Building the Kantorovich potential of six electrons on 11 sites of a kagome lattice

A finite lattice model has six electrons, at most one per site. Along two unit vectors at 60°, the sites are A (3,0), B (4,0), C (3,1), D (1,2), E (2,2), F (3,2), G (4,2), H (1,3), J (0,4), K (1,4), L (2,4):

    A B
     C
  D E F G
   H
  J K L

The Coulomb pair energy 36/r is rounded to w = 36, 21, 18, 14, 12, 10, 10, 9 at squared distances r² = 1, 3, 4, 7, 9, 12, 13, 16. The mean occupations are ρ = A 0.5, B 0.5, C 0.7, D 0.5, E 0.5, F 0.8, G 0.8, H 0.2, J 0.6, K 0.7, L 0.2. A plan is a mixture of configurations (lists of occupied sites) with these means, and V is the least mean repulsion of any plan. No quantum state with these occupations has less.

The pair energies are
   B  C  D  E  F  G  H  J  K  L
A 36 36 18 21 18 14 14 10 10 10
B    36 14 18 21 18 12  9 10 10
C       21 36 36 21 18 12 14 14
D          36 18 12 36 21 18 14
E             36 18 36 18 21 18
F                36 21 14 18 21
G                   14 10 14 18
H                      36 36 21
J                         36 18
K                            36

Given any potential u on the sites, call a configuration's repulsion minus its sum of u its net energy. If c is the lowest of the 462 net energies, averaging gives V ≥ c + Σ u_i ρ_i. Start from the Hartree potential Σ_{j≠i} w_ij ρ_j, rounded: u = A 106, B 107, C 134, D 108, E 142, F 130, G 97, H 141, J 93, K 101, L 107. The lowest is ABEGHL, with c = 278 − 106 − 107 − 142 − 97 − 141 − 107 = −422, so V ≥ −422 + 683 = 261.

If every lowest configuration has at most k electrons in a set S, but ρ(S) > k, raising u on S by δ gains δ(ρ(S) − k), until a fuller configuration ties. Each step scans many sets for an S with a large gain. It lists the configurations that are lowest, then one that ties with them soonest and its present net energy.
1. S = ABCDEFGJK has ρ = 5.6 but gets 4 from ABEGHL. ABEFJL has 5 there, at 278 − 106 − 107 − 142 − 130 − 93 − 107 = −407, so δ = 15. Now u = (121, 122, 149, 123, 157, 145, 112, 141, 108, 116, 107), c = −482, V ≥ 285.
2. S = CFK has ρ = 2.2 but gets at most 1 from ABEFJL, ABEGHL. BCDFJL has 2 there, at 279 − 122 − 149 − 123 − 145 − 108 − 107 = −475, so δ = 7. Now u = (121, 122, 156, 123, 157, 152, 112, 141, 108, 123, 107), c = −489, V ≥ 293.4.
3. S = FG has ρ = 1.6 but gets 1 from ABEFJL, BCDFJL, BCEGHK. ACFGHK has 2 there, at 320 − 121 − 156 − 152 − 112 − 141 − 123 = −485, so δ = 4. Now u = (121, 122, 156, 123, 157, 156, 116, 141, 108, 123, 107), c = −493, V ≥ 295.8.
4. S = DEFGJK has ρ = 3.9 but gets 3 from ABEFJL, ACFGHK, BCDFJL, BCEGHK. ABEFJK has 4 there, at 296 − 121 − 122 − 157 − 156 − 108 − 123 = −491, so δ = 2. Now u = (121, 122, 156, 125, 159, 158, 118, 141, 110, 125, 107), c = −499, V ≥ 297.6.
5. S = DGHJ has ρ = 2.1 but gets at most 2 from ABEFJK, ABEFJL, ACDFGK, ACFGHK, BCDFJL, BCEGHK, BCEGJK, BDEFGK. ACFGHJ has 3 there, at 310 − 121 − 156 − 158 − 118 − 141 − 110 = −494, so δ = 5. Now u = (121, 122, 156, 130, 159, 158, 123, 146, 115, 125, 107), c = −509, V ≥ 298.1.
6. S = AEFJKL has ρ = 3.3 but gets at most 3 from ACDFGK, ACFGHJ, ACFGHK, BCDFJL, BCEGHJ, BCEGHK, BCEGJK, BDEFGK. ACEGJK has 4 there, at 291 − 121 − 156 − 159 − 123 − 115 − 125 = −508, so δ = 1. Now u = (122, 122, 156, 130, 160, 159, 123, 146, 116, 126, 108), c = −512, V ≥ 298.4.

The lowest configurations can now be mixed into ρ, and such a plan attains the bound:
probability | configuration | repulsion | sum of u
0.2 | BCDFJL | 279 | 791
0.2 | BCEGJK | 291 | 803
0.1 | ACDFGK | 304 | 816
0.1 | ACFGHJ | 310 | 822
0.1 | ACFGHK | 320 | 832
0.1 | ADEFGK | 308 | 820
0.1 | AEFGJK | 294 | 806
0.1 | BDEFGK | 308 | 820
Hence V = 0.2·279 + 0.2·291 + 0.1·304 + 0.1·310 + 0.1·320 + 0.1·308 + 0.1·294 + 0.1·308 = 298.4, which is 42.69 below the mean field, Σ_{i<j} w_ij ρ_i ρ_j = 341.09. Relative to that 42.69, the gap was 88% initially, 31% after step 1, 6.1% after step 3 and 0.70% after step 5.

A state with this density exceeds V by its mean net energy above c. The next configurations are ACEGJL (1 above), BCDFJK (1 above), BCEGHJ (1 above), BCEGHK (1 above), BCEGJL (1 above) and BDEFGJ (1 above). So any state with this density, quantum or classical, whose repulsion is at most 298.5 has at least 90% of its probability on the nine lowest ones.